Ground state of 11 particles with the Coulomb repulsion 1/r on an oblate spheroid

11 identical classical particles lie on the spheroid ρ² + (z/0.5)² = 1 (ρ is the distance from the z axis). Each of the 55 pairs adds v = 1/r, with r the straight-line distance. Enclose the lowest energy E₀ over all configurations.

Bounds, including the cost of any other n, are rounded outwards (lower ones down, upper ones up). Gaps come from the printed bounds.

The tangent in r² at r = 1.48 gives v ≥ 1.0135 − 0.15424r² (rounded outwards). All points lie in a ball of squared radius 1, so Σ_pairs r² ≤ 121, and E₀ ≥ 37.07. A regular 11-gon at ρ = 1 has the distances 0.563, 1.081, 1.511, 1.819, 1.98. Unrounded, they give v = 1.775, 0.9248, 0.6616, 0.5497, 0.5051, so E₀ ≤ 48.58.

The best of 600 numerical descents (point group D9h), with its particles grouped by place on the meridian, and with distances and energies from the unrounded positions:
particles | ρ | z | azimuths φ (°) | nearest r | Σv within
1 | 0 | 0.5 | – | 1 | 0
9 | 1 | 0 | 0 40 80 120 160 200 240 280 320 | 0.684 | 29.92345
1 | 0 | −0.5 | – | 1 | 0
Pairs between rows add 8.04984 (1 with 2), 1.00000 (1 with 3), 8.04984 (2 with 3). The total, verified and rounded up, gives E₀ ≤ 47.0232.

Let K(x, x′) = Σ_m K_m(s, s′) cos m(φ − φ′), s being the place on the meridian. If each K_m is a positive semidefinite form in a few functions of s, then Σ_ij K, with i = j included, is a sum of squares. Subtracting it and sharing the one-body terms among the pairs gives E₀ ≥ 55 min [v − 2K(x, x′) + W(x) + W(x′)] with W = −K(x, x)/10. With functions adapted to the trial configuration above, a semidefinite program picks K at sampled positions, and the minimum is then bounded rigorously on small cells that cover all positions. Its dual, the relaxed optimum, is a pair distribution that no configuration need have. The table gives its (uncertified) particle count and mean z in zones cut midway between the rows above, omitting zones with under 0.01 and merging neighbours whose means nearly coincide. Gaps are relative to 11a|v′(a)| = 16.1, with a = 0.684 the median nearest distance.
functions for m = 0, 1, … | relaxed optimum | lower bound | gap | seconds
3 1 1 | 11 at ≈0 | 41.90 | 32% | 6.3
4 2 1 1 1 | 0.64 at 0.48, 9.71 at ≈0, 0.65 at −0.49 | 45.78 | 7.7% | 6.9
6 4 3 2 1 1 1 | 1 at 0.5, 9 at ≈0, 1 at −0.5 | 46.9587 | 0.40% | 5.1
8 6 5 4 3 3 2 1 1 | 1 at 0.5, 9 at ≈0, 1 at −0.5 | 47.0205 | 0.017% | 4.8

A harmonic costs nothing on a thin ring where its own sum vanishes. On the trial's largest row, the unrounded angles give Σ_ij cos m(φ − φ′) = 0 for m = 1 to 8. Most of the best kernel's gap of 0.0027 is lost in passing from sampled positions to whole cells.

The number n of particles with |z| < 0.5 cos(3π/16) ≈ 0.416 is 9 in the trial and 9 in the best kernel's relaxed optimum. Once n is fixed, pairs with two, one or no particles there can have separate minima. For n = 9 a new kernel gives 36 × 0.8562532 + 18 × 0.8546076 + 1 × 0.8125948 ≥ 47.0206. One more kernel is made for n = 0 to 8 together and one for n = 10 to 11 together (22 s in all), and each n takes the best bound from any kernel, the earlier ones included:
n | E, at least
0 to 6 | 48.0922
7 | 47.7134
8 | 47.3348
9 | 47.0206
10 | 47.2148
11 | 47.3368
Every ground state thus has n = 9, and any other n costs at least 0.19 more. In all, 47.0206 ≤ E₀ ≤ 47.0232, a gap of 0.016% against the tangent's 62%.